Consistent marginals for the spin-1 Heisenberg asymmetric sawtooth chain with biquadratic exchange

Each cell n ∈ ℤ has spins aₙ and bₙ of length 1 (ħ = 1), and

H = Σₙ [aₙ·bₙ + 1.5 bₙ·aₙ₊₁ − 0.5 aₙ·aₙ₊₁ + 2 (aₙ·bₙ)² + 3 (bₙ·aₙ₊₁)² − (aₙ·aₙ₊₁)²].

Bound the ground-state energy per cell, e, by requiring a cluster's density matrix to look translation invariant.

Gaps and percentages come from the printed, rounded numbers, unless stated otherwise.

On the consecutive sites a₁, b₁, a₂, b₂, a₃ (written a₁…a₃), sharing each term equally among its copies gives

K = (1/2) (a₁·b₁ + a₂·b₂) + (3/4) (b₁·a₂ + b₂·a₃) − (1/4) (a₁·a₂ + a₂·a₃) + (a₁·b₁)² + (a₂·b₂)² + (3/2) [(b₁·a₂)² + (b₂·a₃)²] − (1/2) [(a₁·a₂)² + (a₂·a₃)²],

whose translates add up to H. The lowest sectors of K begin at 1.70336 for total spin 0 (6 multiplets), 1.827 for 1 (15) and 1.842 for 2 (15). So e ≥ 1.7033 (bounds are verified and rounded outwards). Averaged over translations, the true state has the same reduced density matrix (marginal) on a₁b₁a₂ and a₂b₂a₃, and minimizing ⟨K⟩ under that condition raises the bound to 1.7514. To see what matters, each row below requires one more operator to have the same mean on all its copies in the cluster. Each was picked for its gain and simplicity, from up to 13 tried at that step.

operator | copies' means in the previous optimal density matrix | e ≥ | part of the full gain so far | lost if only this row is dropped (from unrounded values)
bₙ·aₙ₊₁ | −0.45, −0.62 | 1.7182 | 31% | 13%
{aₙ·bₙ, bₙ·aₙ₊₁} (anticommutator) | 0.12, −0.15 | 1.7270 | 49% | 34%
aₙ·aₙ₊₁ | −0.70, −0.39 | 1.7496 | 96% | 0.1%
(aₙ·aₙ₊₁)² | 2.533, 2.512 | 1.7503 | 98% | 2%
(aₙ·bₙ)² | 1.026, 1.030 | 1.7507 | 99% | 0.7%

The multipliers of these conditions add terms that cancel between translates. Rounded, they give the certificate

K′ = 0.5 a₁·b₁ + 0.5 a₂·b₂ + 0.9 b₁·a₂ + 0.6 b₂·a₃ − 0.25 a₁·a₂ − 0.25 a₂·a₃ + 0.85 (a₁·b₁)² + 1.15 (a₂·b₂)² + 1.5 (b₁·a₂)² + 1.5 (b₂·a₃)² − 0.4 (a₁·a₂)² − 0.6 (a₂·a₃)² + 0.1 {a₁·b₁, b₁·a₂} − 0.1 {a₂·b₂, b₂·a₃}.

The lowest sectors of K′ begin at 1.7480 for total spin 0, 1.789 for 1 and 1.790 for 2. So e ≥ 1.7480. The last row's 1.7507 uses the multipliers before rounding, and the full 1.7514 uses all the conditions, in separate certificates.

Matrix-product states of bond dimension χ give e ≤ 2.147 (χ = 2), 2.029 (χ = 4), 1.982 (χ = 8), 1.958 (χ = 16) and 1.948 (χ = 32). The best product state found has 3.000, so the correlation energy is about 1.052. The table's three lower bounds impose no condition, equal means for the terms of H, and equal marginals. The gap from the third to 1.948 is given relative to the correlation energy.

best cluster tried of each length | states | no condition | terms of H | marginals | gap | time
a₁b₁a₂ | 27 | 1.508 | 1.508 | 1.508 | 42% | 0.4 s
a₁…b₂ | 81 | 1.492 | 1.508 | 1.508 | 42% | 0.09 s
a₁…a₃ | 243 | 1.7033 | 1.748 | 1.7514 | 19% | 0.2 s
a₁…b₃ | 729 | 1.549 | 1.798 | 1.858 | 8.6% | 0.3 s
a₁…a₄ | 2187 | 1.822 | 1.853 | 1.871 | 7.3% | 0.7 s
a₁…b₄ | 6561 | 1.647 | 1.861 | 1.871 | 7.3% | 7 s

Hence 1.871 ≤ e ≤ 1.948. The lower bound comes from the marginals on a₁…a₄, by a separate certificate that is not printed. On a₁…b₄, operators outside H close 11% of the gap left at 1.861.

uncertified mean | optimum on 5 spins | on 8 | trial state
aₙ·bₙ | −0.410 | −0.349 | −0.419
bₙ·aₙ₊₁ | −0.454 | −0.550 | −0.622
aₙ·aₙ₊₁ | −0.552 | −0.343 | −0.338
(aₙ·bₙ)² | 1.025 | 1.043 | 1.044
(bₙ·aₙ₊₁)² | 1.016 | 1.008 | 1.008
(aₙ·aₙ₊₁)² | 2.532 | 2.238 | 1.979
{aₙ·bₙ, bₙ·aₙ₊₁} | −0.049 | −0.075 | 0.145

The optimum has entropy 0.38 bits on a₁…a₃ but 2.75 on a₁b₁a₂, a drop that no translation-invariant state can have. On a₁…b₄ the drop is 2.8 bits.

With coefficient g on O = (aₙ·aₙ₊₁)², equal marginals within a₁…a₄ and freshly optimized trial states with χ ≤ 16 give:

g | e ≥ | e ≤ | product state | gap | ⟨O⟩ at the optimum | in the trial state
−0.25 | 2.992 | 3.048 | 4.250 | 4.7% | 1.227 | 1.256
−0.5 | 2.681 | 2.728 | 4.000 | 3.7% | 1.262 | 1.311
−1 | 1.871 | 1.958 | 3.000 | 8.3% | 2.238 | 1.969
−1.5 | 0.718 | 0.895 | 2.000 | 16% | 2.366 | 2.236
−2 | −0.509 | −0.266 | 1.000 | 19% | 2.632 | 2.397